BHe⁶⁺ at a bond length of 4, lowest δ state: a lower bound from the local energy, built term by term

An electron moves around two fixed nuclei on the z axis: A, of charge 5, at z = −2, and B, of charge 2, at z = 2. The boron nucleus is A, not B. The electron's distances are a from A and b from B. E is the lowest level with angular momentum 2 about the z axis. In atomic units, without the constant Coulomb energy between A and B,
  H = −∇²/2 + V, with V = −5/a − 2/b.
A large variational calculation gives E ≈ −1.85881 (computed), and the continuum for this symmetry starts at 0. The task is to prove a lower bound without a basis set.

The configurations are |a − b| ≤ 4 ≤ a + b. Let c = (a² + b² − 16)/(2ab), the cosine of the angle between the directions to A and B. The lowest state is unique and has no nodes beyond those that its symmetry forces, so it is χ times a function of a and b, where χ = (x + iy)². As ∇²χ = 0, ∇²(χf) = χΔf, where Δf = ∇²f + 2∇χ·∇f/χ. Then
  |∇a|² = 1, |∇b|² = 1, ∇a·∇b = c, Δa = 6/a, Δb = 6/b.

The local energy of φ = χ exp(−S) is
  W = Hφ/φ = V + ΔS/2 − |∇S|²/2.
For any state ψ of this form, integration by parts gives ⟨ψ|H − W|ψ⟩ = ∫|∇ψ − ψ∇φ/φ|²/2 ≥ 0, so E ≥ inf W (Barta's inequality). Here S must be finite inside the region. It may have cusps, but no kink across a surface, which would add a delta function to W. W is concave in the coefficients of S, so optimizing them is a convex problem with one constraint for each configuration, and only a few constraints are active. Adding a multiple of f to S changes W at the rate Δf/2 − ∇S·∇f. It can raise the best bound by at most its coefficient times the sum of these rates, weighted by the active constraints' Lagrange multipliers. Limits are for ε → 0⁺. Where W diverges, the constraint is that its leading coefficient is not negative, and the rates are those of that coefficient. The rates use the printed coefficients. Multipliers and optimized values are only computed. The multipliers add up to 1, apart from those where W diverges, and negligible ones are left out. “Proved” means that W ≥ the bound, with its denominators cleared, was verified rigorously for all configurations by Bernstein subdivision. Proved bounds are rounded down, and the gaps and their percentages come from the bounds and E as printed.

Start with S = αa + βb, for which
  W = (3α − 5)/a + (3β − 2)/b − α²/2 − β²/2 − αβc.
With β = 0.67 and α = 1.67, E ≥ −2.74 is proved, which leaves a gap of 0.88 to the computed E.
At the optimum, the active constraints are:
  (1) a = 2, b = 6 (on the axis, on the side of A): W = −α²/2 − αβ − β²/2 + 3α/2 + β/2 − 17/6, multiplier 1
  (2) a = 4 + ε, b = ε (at B): εW → 3β − 2, multiplier 0.61
  (3) a = ε, b = 4 + ε (at A): εW → 3α − 5, multiplier 0.28
Constraint (1) lies on a = b − 4, where
  W = (3β − 2)/b − (α + β)²/2 + (3α − 5)/(b − 4).

Each new term comes from a scan of simple ones, with constants sized from the variational wave function. Every candidate in turn is added, with all the coefficients roughly optimized, and one is picked by how much of the gap it closes, with a penalty for a long Δf. The other candidates shown are sampled afterwards, favouring those that gain, but leaving out any that beat it or nearly tie. Pairs of the candidates shown are tried too, though some may be skipped. A pair is kept only if it looks clearly better than those tried that include the term picked and have no tiny coefficient. The search also tries dropping a term that it added earlier, or changing any constant in it. These tries are reported only when they are adopted.

Round 1. About 25 candidates are tried for a term γf, including these:
  f = ln(a + b), Δf = 6/(a(a + b)) + 6/(b(a + b)) − 2(1 + c)/(a + b)².
  f = b/(5 + a), Δf = 6/(b(5 + a)) − 6b/(a(5 + a)²) − 2c/(5 + a)² + 2b/(5 + a)³.
  f = (a − b)²/(20 + (a − b)²), Δf = 40(320 − 188a² + 376ab − 188b² − 3a⁴ + 12a³b − 18a²b² + 12ab³ − 3b⁴)/(ab(20 + a² − 2ab + b²)³).
  f = ln(6 − a + b), Δf = −6/(a(6 − a + b)) + 6/(b(6 − a + b)) + 2(c − 1)/(6 − a + b)².
  f = (a − b)²/(5 + (a − b)²), Δf = 10(80 − 83a² + 166ab − 83b² − 3a⁴ + 12a³b − 18a²b² + 12ab³ − 3b⁴)/(ab(5 + a² − 2ab + b²)³).
One more from the sample is left out, because its weighted sum of rates is unreliable.
With all the coefficients optimized again:
  f | rates at (1), (2), (3) | weighted sum | best γ | bound
  ln(a + b) | −0.37, 0.75, 0.75 | 0.30 | no gain (meaning under about 1% of what is left to gain)
  b/(5 + a) | −0.16, 0.33, −0.48 | −0.093 | −5.2 | −2.35
  (a − b)²/(20 + (a − b)²) | −0.12, −0.37, −0.37 | −0.45 | −2.1 | −1.95
  ln(6 − a + b) | −0.1, 1.5, −0.3 | 0.73 | 2.1 | −1.87
  (a − b)²/(5 + (a − b)²) | −0.091, −0.27, −0.27 | −0.33 | −1.4 | −2.31
Keep ln(6 − a + b), so that S = αa + βb + γ ln(6 − a + b).
With γ = 2.13, β = −0.12 and α = 1.902, E ≥ −1.8706 is proved, which leaves a gap of 0.012.
At the optimum, the active constraints are:
  (1) a = 1.71, b = 4.32 (on the side of A): multiplier 0.92
  (2) a = 3.7, b = 2.3 (on the side of B): multiplier 0.08

Round 2. About 20 candidates are tried for a term δf, including these:
  f = ln(2 + a + b), Δf = 6/(a(2 + a + b)) + 6/(b(2 + a + b)) − 2(1 + c)/(2 + a + b)².
  f = ln(a + b).
  f = (a − b)⁴, Δf = 24(a − b)³/a − 24(a − b)³/b + 24(1 − c)(a − b)².
  f = ln(20 + a + b), Δf = 6/(a(20 + a + b)) + 6/(b(20 + a + b)) − 2(1 + c)/(20 + a + b)².
  f = (a − b)²/(20 + (a − b)²).
With all the coefficients optimized again:
  f | rates at (1), (2) | weighted sum | best δ | bound
  ln(2 + a + b) | −0.022, −0.016 | −0.022 | −0.49 | −1.8599
  ln(a + b) | −0.039, −0.029 | −0.038 | −0.25 | −1.8610
  (a − b)⁴ | 43, 4.1 | 40 | 0.000011 | −1.8698
  ln(20 + a + b) | −0.0023, −0.00092 | −0.0022 | −1.9 | −1.8665
  (a − b)²/(20 + (a − b)²) | −0.017, −0.12 | −0.025 | −0.025 | −1.8696
Keep ln(2 + a + b), so that S = αa + βb + γ ln(6 − a + b) + δ ln(2 + a + b).
With δ = −0.493, γ = 2.12, β = −0.0529 and α = 1.9632, E ≥ −1.8599 is proved, which leaves a gap of 0.0011.
At the optimum, the active constraints are:
  (1) a = 1.93, b = 4.54 (on the side of A): multiplier 0.83
  (2) a = 3.9, b = 2.5 (on the side of B): multiplier 0.09
  (3) a = 0.7, b = 3.3 (between A and B, on the side of A): multiplier 0.08
Constraint (3) lies on a = 2 + 0.5ℓ, b = 2 − 0.5ℓ for some ℓ, where
  W = (6α + δ − 10)/(4 + ℓ) − 6γ/((4 + ℓ)(6 − ℓ)) + (6β + δ − 4)/(4 − ℓ) + 6γ/((4 − ℓ)(6 − ℓ)) − 2γ/(6 − ℓ)² − (α − β − 2γ/(6 − ℓ))²/2.

Round 3. Try other constants in the term ln(6 − a + b), written as ln(4 + k − a + b):
  k = 0.3: −1.85996
  k = 1: −1.85936
  k = 5: −1.86515
  k = 10: −1.87397
Keep k = 1, so that S = αa + βb + γ ln(5 − a + b) + δ ln(2 + a + b).
With δ = −0.493, γ = 1.605, β = −0.0174 and α = 1.92724, E ≥ −1.85938 is proved, which leaves a gap of 0.00057.

So far, S = 1.92724a − 0.0174b + 1.605 ln(5 − a + b) − 0.493 ln(2 + a + b)
gives E ≥ −1.85938. The gap is 0.065% of the first one, and 0.031% of the binding energy.

The search went further. Those steps are left out, as each gained little or was not proved, but they did lead to a better bound. The best one proved is E ≥ −1.85933, which leaves a gap of 0.00052, and comes from
  S = 1.9264a − 0.0166b + 1.597 ln(5 − a + b) − 0.493 ln(2 + a + b) + 0.001(a − b)²/(5 + (a − b)²).